Weighted Anderson clusters for a spin-(½, 1, 1, ½) Heisenberg strip with four sites, one triangle and one pentagon per cell

Each cell n ∈ ℤ has spins aₙ, bₙ, cₙ and dₙ of lengths ½, 1, 1 and ½ (ħ = 1), and

H = Σₙ [aₙ·bₙ + aₙ·cₙ + cₙ·aₙ₊₁ + aₙ·aₙ₊₁ + bₙ·dₙ + dₙ·bₙ₊₁].

Bound the ground-state energy per cell, e, by sharing each coupling among its copies in a finite cluster, equally and then optimally.

Gaps come from the printed, rounded bounds.

If the translates of K add up to H, then e is at least K's lowest level. All bounds are verified and rounded outwards. On the consecutive sites a₁, b₁, c₁, d₁, a₂, b₂ (written a₁…b₂), equal shares give

K = (1/2) (a₁·b₁ + a₂·b₂) + a₁·c₁ + c₁·a₂ + a₁·a₂ + b₁·d₁ + d₁·b₂.

The sectors of K begin at −2.933 for total spin ½ (13 multiplets), −3.530 for 3/2 (17), −2.293 for 5/2 (12), 0.132 for 7/2 (5) and 2.75 for 9/2 (1). So e ≥ −3.530.

On a₁…c₂, equal shares give

K = (1/2) (a₁·b₁ + a₂·b₂ + a₁·c₁ + a₂·c₂) + c₁·a₂ + a₁·a₂ + b₁·d₁ + d₁·b₂.

The lowest sectors of K begin at −3.038 for total spin ½ (30 multiplets), −3.198 for 3/2 (42), −3.375 for 5/2 (34) and −2.691 for 7/2 (18). So e ≥ −3.375.

The lowest multiplet has ⟨a₁·b₁⟩ = −0.87 and ⟨a₂·b₂⟩ = −0.49; ⟨a₁·c₁⟩ = −0.51 and ⟨a₂·c₂⟩ = −0.58. To first order, moving part of a positive coupling to a copy with a higher mean raises the level, though the joint optimum need not follow this for every copy. Optimizing and rounding gives

K = 0.1 a₁·b₁ + 0.9 a₂·b₂ + 0.3 a₁·c₁ + 0.7 a₂·c₂ + c₁·a₂ + a₁·a₂ + b₁·d₁ + d₁·b₂.

The lowest sectors of K begin at −2.782 for total spin ½, −3.043 for 3/2, −3.2834 for 5/2 and −3.274 for 7/2. So e ≥ −3.284. This cluster's −3.283 in the table below uses the shares before rounding.

Matrix-product states of bond dimension χ give e ≤ −2.796 (χ = 2), −3.163 (χ = 4), −3.173 (χ = 8) and −3.176 (χ = 16 to 48). For 9 of the 17 clusters tried, picked by their results, the table has the lower bound with equal shares, that level's total spin, and the bound with optimized shares. A gap is the distance to −3.176 as a fraction of |e| ≈ 3.176.

cluster | spins | states | equal shares | total spin | gap | optimized | gap | time
a₁…b₂ | 6 | 216 | −3.530 | 3/2 | 11% | −3.530 | 11% | 0.02 s
a₁…c₂ | 7 | 648 | −3.375 | 5/2 | 6.3% | −3.283 | 3.4% | 0.07 s
a₁…d₂ | 8 | 1296 | −3.471 | 2 | 9.3% | −3.270 | 3.0% | 0.1 s
b₁…a₃ | 8 | 1296 | −3.411 | 2 | 7.4% | −3.310 | 4.2% | 0.06 s
c₁…b₃ | 8 | 1296 | −3.471 | 2 | 9.3% | −3.270 | 3.0% | 0.1 s
d₁…c₃ | 8 | 1296 | −3.412 | 2 | 7.4% | −3.277 | 3.2% | 0.1 s
b₁…b₃ | 9 | 3888 | −3.367 | 3 | 6.0% | −3.241 | 2.0% | 0.2 s
a₁…b₃ | 10 | 7776 | −3.359 | 5/2 | 5.8% | −3.206 | 0.94% | 0.6 s
d₁…b₄ | 11 | 15552 | −3.409 | 2 | 7.3% | −3.204 | 0.88% | 1 s

So −3.204 ≤ e ≤ −3.176. The lower bound comes from the row d₁…b₄, by a separate certificate that is not printed. Optimized, a₁…c₂ already beats the −3.359 of ten spins with equal shares. The cluster b₁…a₃, which cuts a₁·b₁, a₁·c₁, a₁·a₂, d₀·b₁ on the left and a₃·b₃, a₃·c₃, a₃·a₄, d₂·b₃ on the right, leaves an optimized gap of 0.134, which is 1.4 times the 0.094 of a₁…d₂, which cuts c₀·a₁, a₀·a₁, d₀·b₁ on the left and c₂·a₃, a₂·a₃, d₂·b₃ on the right.

On d₁…b₄, the rounded shares below, listed from left to right, prove e ≥ −3.208. This cluster's −3.204 in the table above uses the shares before rounding. At the optimum, some state of the lowest level gives all copies of a term one mean. The means are uncertified.

term | copies' means at equal shares | new shares | common mean at the optimum | trial state
aₙ·bₙ | −0.51, −0.53, −0.67 | 0.05, 0.92, 0.03 | −0.627 | −0.625
aₙ·cₙ | −0.87, −0.65 | 0.15, 0.85 | −0.645 | −0.645
cₙ·aₙ₊₁ | −0.65, −0.80 | 0.86, 0.14 | −0.646 | −0.645
aₙ·aₙ₊₁ | 0.17, 0.16 | 0.51, 0.49 | 0.146 | 0.145
bₙ·dₙ | −0.81, −0.81 | 0.43, 0.57 | −0.724 | −0.704
dₙ·bₙ₊₁ | −0.93, −0.55, −0.62 | 0.03, 0.59, 0.38 | −0.708 | −0.704

With coupling J on dₙ·bₙ₊₁, the cluster a₁…c₂ has these rounded best shares. The upper bounds use χ ≤ 16.

J | equal-share bound | shares of aₙ·bₙ | aₙ·cₙ | e ≥ | e ≤
0.25 | −2.980 | 0.06, 0.94 | 0.32, 0.68 | −2.907 | −2.789
0.5 | −3.069 | 0.1, 0.9 | 0.3, 0.7 | −2.992 | −2.882
1.5 | −3.776 | 0.1, 0.9 | 0.3, 0.7 | −3.672 | −3.565
2 | −4.218 | 0.1, 0.9 | 0.3, 0.7 | −4.106 | −4.000